Thermal correlation of the spin-½ Heisenberg antiferromagnet on the chain at T = 5

The infinite chain has a site at each integer. Bonds join sites that differ by 1. Each site has Pauli matrices σ = (X, Y, Z), and H is the sum of σᵢ·σⱼ over bonds. Bound ⟨Z₁Z₂⟩, where spin 1 is on the site at 0 and spin 2 is on the site at 1, in any equilibrium state at temperature T = 5 that has all of H's symmetries.

Bounds are rounded outwards (lower ones down, upper ones up), unless marked "about". Gaps come from the printed numbers.

In equilibrium no local operator a can lower the free energy, which gives the energy–entropy balance ⟨a†[H,a]⟩/T ≥ ⟨a†a⟩ ln(⟨a†a⟩/⟨aa†⟩). The right side is convex, and so at least its tangent (1 + t)⟨a†a⟩ − c⟨aa†⟩ whenever c ≥ eᵗ.

Let spins 3 and 4 be those at positions −1 and 2. Then [H, Z₁] = −2iY₁X₂ − 2iY₁X₃ + 2iX₁Y₂ + 2iX₁Y₃, and so on. Symmetry, with complex conjugation, reduces the averages needed below to m₁ = ⟨Z₁Z₂⟩ and m₂ = ⟨Z₂Z₃⟩. Each inequality is scaled to whole numbers.

For a lower bound:
a = X₂ − X₁ − iY₁Z₂ + iZ₁Y₂ has ⟨a†a⟩ = 4 − 12m₁, ⟨aa†⟩ = 4 + 4m₁ and ⟨a†[H,a]⟩ = 16 − 72m₁ + 24m₂, and with t = 1, c = 11/4 gives 31 + 103m₁ + 24m₂ ≥ 0.
The positive operator (1 − X₂X₃)(1 − Y₂Y₃) gives 1 − 3m₂ ≥ 0.
Added with weights 1, 8, these make 39 + 103m₁ ≥ 0. So m₁ ≥ −39/103, about −0.379.

For an upper bound:
a = X₁X₂ + Y₁Y₂ + Z₁Z₂ has ⟨a†a⟩ = 3 − 6m₁, ⟨aa†⟩ = 3 − 6m₁ and ⟨a†[H,a]⟩ = −24m₁ + 24m₂, and with t = 0, c = 1 gives −m₁ + m₂ ≥ 0.
a = X₂ − X₁ + iY₁Z₂ − iZ₁Y₂ has ⟨a†a⟩ = 4 + 4m₁, ⟨aa†⟩ = 4 − 12m₁ and ⟨a†[H,a]⟩ = −16 − 40m₁ − 8m₂, and with t = −1/2, c = 5/8 gives −27 − 175m₁ − 16m₂ ≥ 0.
Added with weights 14, 1, these make −27 − 189m₁ − 2m₂ ≥ 0. As no m exceeds 1 in size, m₁ ≤ −25/189, about −0.132.

Imposing this for every a on k connected sites, at 12 equally spaced t up to ±1.1, with stationarity and positive density matrices on k + 1 sites, is a semidefinite program. Gaps are relative to the size of a 14-site cluster's uncertified −0.22.
k | shapes of k sites | unknown averages | m₁ ≥ | m₁ ≤ | gap | time
1 | 1 | 1 | −1.000 | 0.004 | 456% | 0.05 s
2 | 1 | 2 | −0.367 | −0.146 | 100% | 0.06 s
3 | 1 | 7 | −0.285 | −0.173 | 51% | 0.2 s
4 | 1 | 16 | −0.252 | −0.196 | 25% | 4 s

At k = 4, the range is [−0.623, 0.334] without the balance inequalities, [−0.619, −0.196] with only the negative t, [−0.252, −0.135] with only the positive t, and [−0.263, −0.192] with four t up to ±0.9. Leaving out stationarity changes neither end by as much as 0.001. At other temperatures, with the t spaced to suit, it is [−0.054, −0.051] at T = 20, [−0.115, −0.102] at T = 10, [−0.494, −0.317] at T = 5/2 and [−0.613, −0.404] at T = 5/4. At T = 5/4 the correlation is proved to be below −1/3, so the pair is entangled.